Ground-state bootstrap of three coupled Kerr oscillators with one- and two-photon driving

Bosonic modes a, b and c have, with no cut-off on the number of quanta,
  H = a†²a² − a†a + 2b†²b² − b†b + 3(b† + b) + 2c†²c² − c†c − 0.5(c†² + c²) − 0.25(a†²b + b†a²) + 0.5(a†c + c†a).
Bound its lowest eigenvalue E₀ on both sides.

Bounds, including derived ones, are rounded outwards (lower ones down, upper ones up). Widths and growth factors come from the printed numbers.

Means are taken in a ground state, averaged over (a, c) → (−a, −c) and complex conjugation, so they are real. The equations of motion are
  [a, H] = 2a†a² − 0.5a†b − a + 0.5c
  [b, H] = 4b†b² − 0.25a² − b + 3
  [c, H] = 4c†c² + 0.5a − c† − c
Stationarity, ⟨[O, H]⟩ = 0, gives
  O = b: 4⟨b†b²⟩ − 0.25⟨a²⟩ − ⟨b⟩ + 3 = 0
  O = a²: 4⟨a†a³⟩ − ⟨a†ab⟩ + ⟨ac⟩ − 0.5⟨b⟩ = 0
  O = b²: 8⟨b†b³⟩ − 0.5⟨a²b⟩ + 2⟨b²⟩ + 6⟨b⟩ = 0
  O = c²: 8⟨c†c³⟩ + ⟨ac⟩ + 2⟨c²⟩ − 2⟨c†c⟩ − 1 = 0
  O = b†a²: 4⟨a†b†a³⟩ − 4⟨b†²a²b⟩ + 0.25⟨a†²a²⟩ − ⟨a†b†ab⟩ + ⟨b†a²⟩ + ⟨b†ac⟩ − 3⟨a²⟩ − 0.5⟨b†b⟩ = 0
No operator lowers the ground energy, so ⟨O†[H, O]⟩ ≥ 0:
  O = a: −2⟨a†²a²⟩ + 0.5⟨b†a²⟩ + ⟨a†a⟩ − 0.5⟨c†a⟩ ≥ 0
  O = a†: 2⟨a†²a²⟩ − 0.5⟨b†a²⟩ + 3⟨a†a⟩ + 0.5⟨c†a⟩ − 1 ≥ 0
  O = b: −4⟨b†²b²⟩ + 0.25⟨b†a²⟩ + ⟨b†b⟩ − 3⟨b⟩ ≥ 0
  O = b†: 4⟨b†²b²⟩ − 0.25⟨b†a²⟩ + 7⟨b†b⟩ + 3⟨b⟩ − 1 ≥ 0
  O = a†a: ⟨b†a²⟩ − 0.5⟨c†a⟩ ≥ 0
  O = a†b: 2⟨a†²b†a²b⟩ − 4⟨a†b†²ab²⟩ + 0.25⟨a†b†a³⟩ − 0.5⟨b†²a²b⟩ + 4⟨a†b†ab⟩ + 0.5⟨b†c†ab⟩ − 4⟨b†²b²⟩ + 0.25⟨b†a²⟩ − 3⟨a†ab⟩ − 3⟨b⟩ ≥ 0

By themselves, squares O†O with O above degree 2 add nothing, since their leading terms can't cancel. They count in the rows that impose both ⟨O†O⟩ ≥ 0 and ⟨O†[H, O]⟩ ≥ 0. The table has the least and greatest ⟨H⟩ that the constraints allow, for all O up to a degree, from exactly checked semidefinite duals. The width between them is relative to 2.03, the best upper bound's gain over the best coherent state, whose energy is about −6.277.

constraints | free moments | lower | upper | width | seconds
squares only | 59 | −8.380 | none | — | 0.1
both, degree 2 | 111 | −8.378 | −5.80 | 1.3 | 0.6
both, degree 3 | 414 | −8.3149 | −7.58 | 0.36 | 46

A trial state with 18 oscillator states a mode gives E₀ ≤ −8.3083. With constraints left out at degree 3, each bound's distance from the opposite end of the best interval, [−8.3149, −8.3083], grows by the factor in brackets:

restriction | lower | upper
O above degree 2 only annihilates | −8.351 (×6.5) | −6.46 (×2.5)
O above degree 2 has at most one creation operator | −8.325 (×2.5) | −6.75 (×2.1)
no O above degree 2 mixes modes | −8.355 (×7.1) | −6.99 (×1.8)
⟨O†[H, O]⟩ ≥ 0 only to degree 2, stationarity kept | −8.3152 (×1.0) | −6.83 (×2.0)
⟨O†O⟩ only to degree 2 | −8.363 (×8.3) | −7.19 (×1.5)

With ⟨H⟩ at most the trial state's energy, the constraints bound other means, beside uncertified values.

mean of | certified at degree 3 | an optimum with squares only
a†a | [1.09, 1.22] | 1.22
b†b | [1.2584, 1.2610] | 1.27
c†c | [0.967, 0.997] | 0.97
a†²a² | [0.29, 0.44] | 0.45
a†² + a² | [−0.78, −0.66] | −0.82
a†b†ab | [1.37, 1.53] | 1.53

The best coherent state, rounded to a = −0.3 + 0.8i, b = −1 and c = 0.7 − 0.2i, gives E₀ ≤ −6.260. On the Fock states |1, 0, 1⟩, |1, 1, 1⟩, |1, 2, 1⟩, |1, 3, 1⟩, |2, 1, 0⟩,
  H = [−2, 3, 0, 0, 0; 3, −3, 3√2, 0, 0.5√2; 0, 3√2, 0, 3√3, 0; 0, 0, 3√3, 7, 0; 0, 0.5√2, 0, 0, −1],
and the vector (−0.53, 1, −0.72, 0.25, −0.11) gives E₀ ≤ −7.71. The ratio ⟨a†²a²⟩/⟨a†a⟩² is in [0.19, 0.38], so the number distribution is narrower than Poisson's.